Cutting a 12-site piece of the triangular lattice into fragments: lower bounds in the attractive Hubbard model

The sites, with one orbital each, lie on a triangular grid:

   1   2   3   4   5
 6   7       8   9  10  11
                      12

The 18 nearest-neighbour bonds are 1–2–3–4–5, 6–7, 8–9–10–11–12, 1–6, 1–7, 2–7, 3–8, 4–8, 4–9, 5–9, 5–10 and 10–12. The Hamiltonian is H = −t Σ hᵢⱼ + U Σ nᵢ↑nᵢ↓, where hᵢⱼ = Σσ (c†ᵢσ cⱼσ + h.c.) hops along a bond. Here t = 1 and U = −4, so energies are in units of t.

We bound E₀, the lowest energy of this finite lattice model with 12 electrons, using interacting pieces of at most six sites.

Bounds are rounded outwards (lower ones down, upper ones up, after a tiny safety margin that can shift even round values). Gaps and percentages come from the printed numbers.

From above, the best determinant found gives −31.041 and a Lanczos vector of spin 0 over 853,776 determinants gives E₀ ≤ −32.658, with a hopping energy of −13.9. For a lower bound, put xᵢ = nᵢ − 1 and qᵢ = xᵢ²/2. Since Σxᵢ = 0, the on-site terms equal −4Σqᵢ, and any multiple μΣxᵢ can be subtracted. If H is cut into pieces, E₀ is at least the sum of their lowest eigenvalues, each taken over all electron numbers N and spins S (Anderson's bound).

Start with the bonds. Each term is shared equally among those of the 18 pieces that contain it. Here μ = 0. Like pieces share a row.

piece | how many | N, S | energy ≥
−h₁₂ − (4/3)(q₁ + q₂) | 5 | 2, 0 | −2.7749
−h₁₆ − (4/3)q₁ − 2q₆ | 2 | 2, 0 | −3.0001
−h₃₄ − (4/3)q₃ − q₄ | 6 | 2, 0 | −2.6667
−h₄₉ − (q₄ + q₉) | 2 | 2, 0 | −2.5616
−h₁₀,₁₁ − q₁₀ − 2q₁₁ | 2 | 2, 0 | −2.8861
−h₁₁,₁₂ − 2(q₁₁ + q₁₂) | 1 | 2, 0 | −3.2361

So E₀ ≥ −5×2.7749 − 2×3.0001 − 6×2.6667 − 2×2.5616 − 2×2.8861 − 3.2361 = −50.0064. The pieces' ground states disagree: ⟨q₁₀⟩ is 0.311 in {9, 10} but 0.338 in {10, 12} (the symmetry-averaged trial state has 0.366). Moving a little of a term to the piece where it contributes the higher energy raises the sum.

The next table tunes the shares, then adds a free-electron piece that spans the whole graph (its minimum is −Σ|one-electron levels|), and then lets overlapping pieces trade terms Sᵢ·Sⱼ, xᵢxⱼ and longer hops that cancel in the sum. Each entry has its own tuned μ. A piece that lies inside a larger one is dropped. A linking piece is a bond that those rings miss, with its neighbours if that makes at most six.

pieces | how many | sites in each | equal | tuned | free piece | trades | gap/hopping energy | seconds
bonds | 18 | 2 | −50.01 | −49.95 | −38.78 | −38.78 | 44% | 2.1
stars (a site and its neighbours) | 6 | 4–5 | −35.13 | −33.77 | −33.77 | −33.56 | 6.5% | 4.8
connected triples | 25 | 3 | −40.88 | −37.01 | −36.07 | −35.92 | 23% | 5.6
connected sets of four | 34 | 4 | −39.94 | −34.34 | −34.34 | −34.05 | 10% | 22
fused triangles (joined in pairs where they share a bond) with linking pieces | 6 | 3–6 | −35.79 | −34.28 | −34.26 | −34.14 | 11% | 7.0

For the stars, the three steps remove 55%, 0% and 8% of the equal shares' gap.

Here is a whole certificate on the stars, with the shares from the column “tuned” rounded. Here μ = 0.4. A piece's slack is its mean in the trial state less its bound.

piece | copies | N, S | energy ≥ | slack
−0.55(h₁₂ + h₂₇) − 0.05h₁₇ − 0.8h₂₃ − 0.15(q₁ + q₇) − 4.4q₂ − q₃ − 0.35x₂ − 0.05x₃ | 1 | 4, 0 | −4.174 | 0.348
−0.45(h₁₂ + h₂₇) − (h₁₆ + h₆₇) − 0.95h₁₇ − 3.85(q₁ + q₇) + 0.6q₂ − 4q₆ − 0.4(x₁ + x₆ + x₇) − 0.05x₂ | 1 | 3, 1/2 | −7.596 | 0.118
−0.2h₂₃ − 0.15(h₃₄ + h₃₈) − 0.2q₂ − 1.2q₃ − 0.05(q₄ + q₈) − 0.1x₃ | 1 | 2, 0 | −1.101 | 0.132
−0.85(h₃₄ + h₃₈ + h₄₈) − 0.3h₄₅ − 0.5h₄₉ − 0.15h₅₉ − 0.65h₈₉ − 1.8q₃ − 3.35q₄ + 0.15q₅ − 3.9q₈ − 0.9q₉ − 0.25x₃ − 0.35x₄ − 0.45x₈ | 1 | 6, 0 | −7.026 | 0.216
−0.7h₄₅ − 0.15h₄₈ − 0.5h₄₉ − 0.85h₅₉ − 0.65(h₅,₁₀ + h₉,₁₀) − 0.35h₈₉ − 0.6q₄ − 3.85q₅ − 0.05q₈ − 3.2q₉ − 0.55q₁₀ − 0.05(x₄ + x₁₀) − 0.4(x₅ + x₉) + 0.05x₈ | 1 | 6, 0 | −6.166 | 0.272
−0.35(h₅,₁₀ + h₉,₁₀) − (h₁₀,₁₁ + h₁₀,₁₂ + h₁₁,₁₂) − 0.3q₅ + 0.1q₉ − 3.45q₁₀ − 4(q₁₁ + q₁₂) − 0.35x₁₀ − 0.4(x₁₁ + x₁₂) | 1 | 6, 0 | −7.795 | 0.114

So E₀ ≥ −4.174 − 7.596 − 1.101 − 7.026 − 6.166 − 7.795 = −33.858. The slacks add up to 1.200, which is this certificate's gap, and 29% of that lies in the piece on {1, 2, 3, 7}. The best entry in the table of all the cuts gives −33.56 ≤ E₀ ≤ −32.658.